Adsorbed layer on the stuffed honeycomb lattice, with a hard core, V₁′, V₂, V₃, ε_A and ε_B

The infinite stuffed honeycomb lattice consists of the integer points (x, y), of type A where x − y is divisible by 3 and B elsewhere, with metric R² = x² + xy + y². Each site has an occupation n = 0 or 1, and H = Σ V nᵢnⱼ, counting each pair once, with couplings labelled by symmetry class. No two particles may form a pair of class 1. A particle also costs ε_A on type A and ε_B on type B. The particles model adatoms on the top (A) and hollow (B) sites of a close-packed layer, ignoring any lower symmetry of the substrate.

class | R² | example | pairs per site
1 | 1 | (0,0) to (1,0), A–B | 2
1′ | 1 | (1,0) to (0,1), B–B | 1
2 | 3 | (2,0) to (0,1), B–B | 2
3 | 4 | (0,0) to (2,0), A–B | 2

Bound the least energy per site E₀ at each coverage θ from 0 to close packing, for (V₁′, V₂, V₃, ε_A, ε_B) = (5, 3, 2, 4, 0), (−5, 4, 5, 2, 0), (6, 1, −1, 0, 1), (3, 3, −2, 1, 0), (−3, 1, −1, 0, 2) and (4, 1, −1, 4, 0).

With spatial averages θ = ⟨n⟩ and P = ⟨nᵢnⱼ⟩, the energy per site is E = V₁′P₁′ + 2V₂P₂ + 2V₃P₃ + (1/3)ε_A θ_A + (2/3)ε_B θ_B. An inequality that holds in every state of a small cluster can be averaged over all the cluster's symmetry images. That makes it a linear constraint on these moments in any configuration, periodic or not. Below, a, b, c, … are the values on a cluster's sites, in order, and brackets give the classes of their pairs. Coexisting domains of two structures attain the chord between their points (θ, E). Kanamori's method proves a chord to be E₀ by writing E minus the chord as a sum of nonnegative terms. Overall θ = (θ_A + 2θ_B)/3.

For (5, 3, 2, 4, 0), E = (4/3)θ_A + 5P₁′ + 6P₂ + 4P₃. A search of periodic cells suggests these structures, with moments (θ_A, θ_B, P₁′, P₂, P₃):
I: the empty lattice; (0, 0, 0, 0, 0); θ = 0, E = 0
II: particles only at (0,1), (2,1), with periods (2,2), (−2,4) (12-site 2×2 cell); (0, 1/4, 0, 0, 0); θ = 1/6, E = 0
III: particles on type A and vacancies on type B; (1, 0, 0, 0, 0); θ = 1/3, E = 4/3
IV: particles only at (1,0), (0,1), (2,1), (3,1), (1,2), (1,3), with periods (2,2), (−2,4) (12-site 2×2 cell); (0, 3/4, 1/2, 1/2, 0); θ = 1/2, E = 11/2
V: vacancies on type A and particles on type B; (0, 1, 1, 1, 0); θ = 2/3, E = 11

Chord I–II is exact, as E = (4/3)θ_A + 5P₁′ + 6P₂ + 4P₃ ≥ 0.
On the 5-site cluster a (1,−1), b (0,0), c (1,0), d (2,0), e (0,1) [types BABBB; ab, bc, be excluded; ac, cd, ce in class 1′; ad, ae, de in 2; bd in 3], the integer N = a+b+c+d+e has ⟨N⟩ = θ_A + 4θ_B and ⟨N²⟩ = θ_A + 4θ_B + 6P₁′ + 6P₂ + 2P₃, so (N−1)(N−2) ≥ 0 gives L₁ = 1 − θ_A − 4θ_B + 3P₁′ + 3P₂ + P₃ ≥ 0.
Chord II–III is exact, as E − (8θ − 4/3) = (4/3)L₁ + P₁′ + 2P₂ + (8/3)P₃ ≥ 0.
On the triangle a (−1,0), b (0,0), c (0,1) [types BAB; ab, bc excluded; ac in 2], (a+b+c−1)(a+b+c−2) ≥ 0 gives L₂ = 1 − θ_A − 2θ_B + P₂ ≥ 0.
On (0,0), (1,0), (0,1) [types ABB; ab, ac excluded; bc in 1′], (a+b+c−1)(a+b+c−2) ≥ 0 gives L₃ = 1 − θ_A − 2θ_B + P₁′ ≥ 0.
On the sites of L₁, N = a+2b+c+d+e has ⟨N⟩ = 2θ_A + 4θ_B and ⟨N²⟩ = 4θ_A + 4θ_B + 6P₁′ + 6P₂ + 4P₃, so (N−2)(N−3) ≥ 0 gives L₄ = 3 − 3θ_A − 8θ_B + 3P₁′ + 3P₂ + 2P₃ ≥ 0.
Chord III–IV is exact, as E − (25θ − 7) = 2L₂ + L₃ + (4/3)L₄ + (4/3)P₃ ≥ 0.
Chord IV–V is exact, as E − (33θ − 11) = 6L₂ + 5L₃ + (4/3)θ_A + 4P₃ ≥ 0.
Also 2/3 − θ = (1/3)L₂ + (1/3)(1 − P₂), so V is close-packed.

So at chemical potential μ the ground state has θ = 1/6 for 0 < μ < 8, θ = 1/3 for 8 < μ < 25 and θ = 1/2 for 25 < μ < 33. A linear program at fixed θ also bounds E₀, starting from the range that the one-site moments leave each term alone (Fréchet's inequalities). The table gives its bound at the θ of II, III, IV and V as larger clusters are admitted, and the worst gap there, relative to |E| = 11 of V.

θ | 1/6 | 1/3 | 1/2 | 2/3 | gap
each term alone (Fréchet) | 0 | 0 | 2/3 | 10/3 | 70%
plus L on ≤ 3 sites | 0 | 0 | 11/2 | 11 | 12%
plus L on ≤ 5 sites | 0 | 4/3 | 11/2 | 11 | 0

For (−5, 4, 5, 2, 0), E = (2/3)θ_A − 5P₁′ + 8P₂ + 10P₃. The candidates are:
I: θ = 0, E = 0
VI: particles only at (0,1), (2,1), with periods (3,0), (0,3) (9-site √3×√3 cell); (0, 1/3, 1/9, 0, 0); θ = 2/9, E = −5/9
VII: particles only where x − y ≡ 1, 2 mod 6 (6-site cell); (0, 1/2, 1/3, 1/6, 0); θ = 1/3, E = −1/3
VIII: particles only at (1,0), (2,0), (0,1), (0,2), with periods (3,0), (0,3) (9-site √3×√3 cell); (0, 2/3, 4/9, 1/3, 0); θ = 4/9, E = 4/9
V: θ = 2/3, E = 3

On the centred triangle a (1,−1), b (1,0), c (2,0), d (0,1) [types BBBB; ab, bc, bd in 1′; ac, ad, cd in 2], N = a−b+c+d has ⟨N⟩ = 2θ_B and ⟨N²⟩ = 4θ_B − 6P₁′ + 6P₂, so N(N−1) ≥ 0 gives L₅ = θ_B − 3P₁′ + 3P₂ ≥ 0.
Chord I–VI is exact, as E + (5/2)θ = (5/3)L₅ + (3/2)θ_A + 3P₂ + 10P₃ ≥ 0.
On (2,0), (0,1), (1,2) [types BBB; all pairs in class 2], (a+b+c−1)(a+b+c−2) ≥ 0 gives L₆ = 1 − 3θ_B + 3P₂ ≥ 0.
Chord VI–VII is exact, as E − (2θ − 1) = (5/3)L₅ + L₆ + 10P₃ ≥ 0.
On the sites of L₁, N = a+b−c+d+e has ⟨N⟩ = θ_A + 2θ_B and ⟨N²⟩ = θ_A + 4θ_B − 6P₁′ + 6P₂ + 2P₃, so (N−1)(N−2) ≥ 0 gives L₇ = 1 − θ_A − θ_B − 3P₁′ + 3P₂ + P₃ ≥ 0.
Chord VII–VIII is exact, as E − (7θ − 8/3) = L₆ + (5/3)L₇ + (25/3)P₃ ≥ 0.
Chord VIII–V is exact, as E − ((23/2)θ − 14/3) = 3L₂ + (5/3)L₇ + (3/2)θ_A + (25/3)P₃ ≥ 0.
So θ = 2/9 for −5/2 < μ < 2, θ = 1/3 for 2 < μ < 7 and θ = 4/9 for 7 < μ < 23/2.

For (6, 1, −1, 0, 1), E = (2/3)θ_B + 6P₁′ + 2P₂ − 2P₃. The candidates are:
I: θ = 0, E = 0
IX: particles only at (0,0), (2,0), (0,2), with periods (2,2), (−2,4) (12-site 2×2 cell); (1/4, 1/4, 0, 0, 1/4); θ = 1/4, E = −1/3
III: θ = 1/3, E = 0
V: θ = 2/3, E = 26/3

On (0,0), (2,0) [types AB; in class 3], L₈ = ⟨a(1−b)⟩ = θ_A − P₃ ≥ 0.
On (0,0), (2,0), (0,1) [types ABB; ac excluded; bc in 2; ab in 3], (a−b+c)(a−b+c−1) ≥ 0 gives L₉ = θ_B − P₂ − P₃ ≥ 0.
Chord I–IX is exact, as E + (4/3)θ = (4/9)L₈ + (14/9)L₉ + 6P₁′ + (32/9)P₂ ≥ 0.
Chord IX–III is exact, as E − (4θ − 4/3) = (4/3)L₁ + (10/3)L₉ + 2P₁′ + (4/3)P₂ ≥ 0.
On a (0,0), b (1,0), c (2,0), d (0,1), e (1,1) [types ABBBA; ab, ad, be, ce, de excluded; bd in 1′; ac in 3], L₁₀ = ⟨a(1−c)(1−e) + (1−a)(1−b)(1−d)(1−e)⟩ = 1 − θ_A − 2θ_B + P₁′ − P₃ ≥ 0.
Chord III–V is exact, as E − (26θ − 26/3) = (2/3)L₇ + 8L₁₀ + (16/3)P₃ ≥ 0.
So θ = 1/4 for −4/3 < μ < 4 and θ = 1/3 for 4 < μ < 26.

For (3, 3, −2, 1, 0), E = (1/3)θ_A + 3P₁′ + 6P₂ − 4P₃. The candidates are:
I: θ = 0, E = 0
IX: θ = 1/4, E = −11/12
III: θ = 1/3, E = 1/3
X: particles only where 4x − y ≡ 0, 2, 7, 8, 10, 11, 13, 14, 19 mod 21 (21-site √7×√7 cell); (1/7, 4/7, 3/7, 2/7, 1/7); θ = 3/7, E = 52/21
V: θ = 2/3, E = 9

Chord I–IX is exact, as E + (11/3)θ = (14/9)L₈ + (22/9)L₉ + 3P₁′ + (76/9)P₂ ≥ 0.
On the centred triangle a (1,−1), b (−1,0), c (0,0), d (0,1) [types BBAB; ac, bc, cd excluded; ab, ad, bd in 2], N = a+b+c+d has ⟨N⟩ = θ_A + 3θ_B and ⟨N²⟩ = θ_A + 3θ_B + 6P₂, so (N−1)(N−2) ≥ 0 gives L₁₁ = 1 − θ_A − 3θ_B + 3P₂ ≥ 0.
Chord IX–III is exact, as E − (15θ − 14/3) = L₉ + 3L₁₀ + (5/3)L₁₁ + 2P₂ ≥ 0.
Chord III–X is exact, as E − ((45/2)θ − 43/6) = L₂ + (1/2)L₇ + (9/2)L₁₀ + (7/6)L₁₁ ≥ 0.
Chord X–V is exact, as E − ((137/5)θ − 139/15) = (26/5)L₂ + (4/15)L₇ + (7/15)L₈ + (19/5)L₁₀ ≥ 0.
So θ = 1/4 for −11/3 < μ < 15, θ = 1/3 for 15 < μ < 45/2 and θ = 3/7 for 45/2 < μ < 137/5.

For (−3, 1, −1, 0, 2), E = (4/3)θ_B − 3P₁′ + 2P₂ − 2P₃. The candidates are:
I: θ = 0, E = 0
XI: particles only where 4x − y ≡ 0, 2, 10 mod 12 (12-site cell); (1/4, 1/4, 1/12, 0, 1/6); θ = 1/4, E = −1/4
XII: particles only where 4x − y ≡ 0, 2, 7, 8, 13 mod 15 (15-site cell); (1/5, 2/5, 4/15, 2/15, 2/15); θ = 1/3, E = −4/15
X: θ = 3/7, E = −5/21
V: θ = 2/3, E = 1/3

On (0,0), (1,0), (2,0) [types ABB; ab excluded; bc in 1′; ac in 3], (a+b−c)(a+b−c−1) ≥ 0 gives L₁₂ = θ_B − P₁′ − P₃ ≥ 0.
On a (2,−1), b (0,0), c (1,0), d (2,0), e (0,1), f (2,1), g (0,2) [types AABBBBB], add these lines, whose means follow the arrows:
  a + b → 2θ_A
  d + e → 2θ_B
  −(cd + ce + df + eg) → −4P₁′
  cf + cg + fg → 3P₂
  −(ae + af + bd + bg) → −4P₃
Over 52 allowed states the least sum is 0, so L₁₃ = 2θ_A + 2θ_B − 4P₁′ + 3P₂ − 4P₃ ≥ 0.
Chord I–XI is exact, as E + θ = (1/3)L₅ + (4/3)L₁₂ + (1/6)L₁₃ + (1/2)P₂ ≥ 0.
Chord XI–XII is exact, as E − (−(1/5)θ − 1/5) = (1/3)L₅ + (1/5)L₁₁ + (22/15)L₁₂ + (2/15)L₁₃ ≥ 0.
On (1,0), (2,0), (0,1) [types BBB; ab, ac in 1′; bc in 2], (b+c−a)(b+c−a−1) ≥ 0 gives L₁₄ = θ_B − 2P₁′ + P₂ ≥ 0.
Chord XII–X is exact, as E − ((3/10)θ − 11/30) = (11/30)L₁₁ + (22/15)L₁₂ + (2/15)L₁₃ + (1/2)L₁₄ ≥ 0.
Chord X–V is exact, as E − ((12/5)θ − 19/15) = (19/15)L₂ + (7/15)L₈ + (23/15)L₁₂ + (11/15)L₁₄ ≥ 0.
So θ = 1/4 for −1 < μ < −1/5, θ = 1/3 for −1/5 < μ < 3/10 and θ = 3/7 for 3/10 < μ < 12/5.

For (4, 1, −1, 4, 0), E = (4/3)θ_A + 4P₁′ + 2P₂ − 2P₃. The candidates are:
I: θ = 0, E = 0
IX: θ = 1/4, E = −1/6
XIII: particles only where 4x − y ≡ 0, 2, 8, 10, 11, 13, 19 mod 21 (21-site √7×√7 cell); (1/7, 3/7, 1/7, 1/7, 1/7); θ = 1/3, E = 16/21
XIV: particles only at (4,−1), (0,0), (2,0), (4,0), (2,1), (0,2), (3,2), (4,2), (−1,3), (1,3), (0,4), (2,4), (3,4), with periods (6,0), (0,6) (36-site 2√3×2√3 cell); (1/12, 1/2, 1/6, 1/4, 1/12); θ = 13/36, E = 10/9
XV: particles only where 2x − 5y ≡ 1, 2, 4, 5, 8, 13, 14, 16, 17, 22 mod 24 (24-site cell); (0, 5/8, 1/4, 5/12, 0); θ = 5/12, E = 11/6
IV: θ = 1/2, E = 3
V: θ = 2/3, E = 6

Chord I–IX is exact, as E + (2/3)θ = (14/9)L₈ + (4/9)L₉ + 4P₁′ + (22/9)P₂ ≥ 0.
On the rhombus a (0,0), b (1,0), c (−1,1), d (0,1) [types ABBB; ab, ac, ad excluded; bd, cd in 1′; bc in 2], N = a+b+c+d has ⟨N⟩ = θ_A + 3θ_B and ⟨N²⟩ = θ_A + 3θ_B + 4P₁′ + 2P₂, so (N−1)(N−2) ≥ 0 gives L₁₅ = 1 − θ_A − 3θ_B + 2P₁′ + P₂ ≥ 0.
Chord IX–XIII is exact, as E − ((78/7)θ − 62/21) = (4/7)L₈ + (10/7)L₁₀ + (5/21)L₁₁ + (9/7)L₁₅ ≥ 0.
On the centred hexagon a (1,−1), b (2,−1), c (0,0), d (1,0), e (2,0), f (0,1), g (1,1) [types BAABBBA], add:
  −(b + c + g) → −3θ_A
  −2(a + d + e + f) → −8θ_B
  ad + de + df → 3P₁′
  ae + af + ef → 3P₂
Over 26 allowed states the least sum is −3, so L₁₆ = 3 − 3θ_A − 8θ_B + 3P₁′ + 3P₂ ≥ 0.
Chord XIII–XIV is exact, as E − ((88/7)θ − 24/7) = (4/7)L₈ + (10/7)L₁₀ + (4/7)L₁₅ + (10/21)L₁₆ ≥ 0.
On a cluster of 16 sites, optimized weights (not listed), checked on all 1,763 allowed states, give L₁₇ = 16 − 16θ_A − 40θ_B + 21P₁′ + 9P₂ − 5P₃ ≥ 0.
Chord XIV–XV is exact, as E − (13θ − 43/12) = (7/12)L₈ + L₁₀ + (5/12)L₁₆ + (1/12)L₁₇ ≥ 0.
Chord XV–IV is exact, as E − (14θ − 4) = 2L₁₀ + (2/3)L₁₆ + (2/3)θ_A ≥ 0.
Chord IV–V is exact, as E − (18θ − 6) = 2L₂ + 4L₁₀ + (4/3)θ_A + 2P₃ ≥ 0.
So θ = 1/4 for −2/3 < μ < 78/7, θ = 1/3 for 78/7 < μ < 88/7, θ = 13/36 for 88/7 < μ < 13, θ = 5/12 for 13 < μ < 14 and θ = 1/2 for 14 < μ < 18.

The searches whose results were kept took 2 s.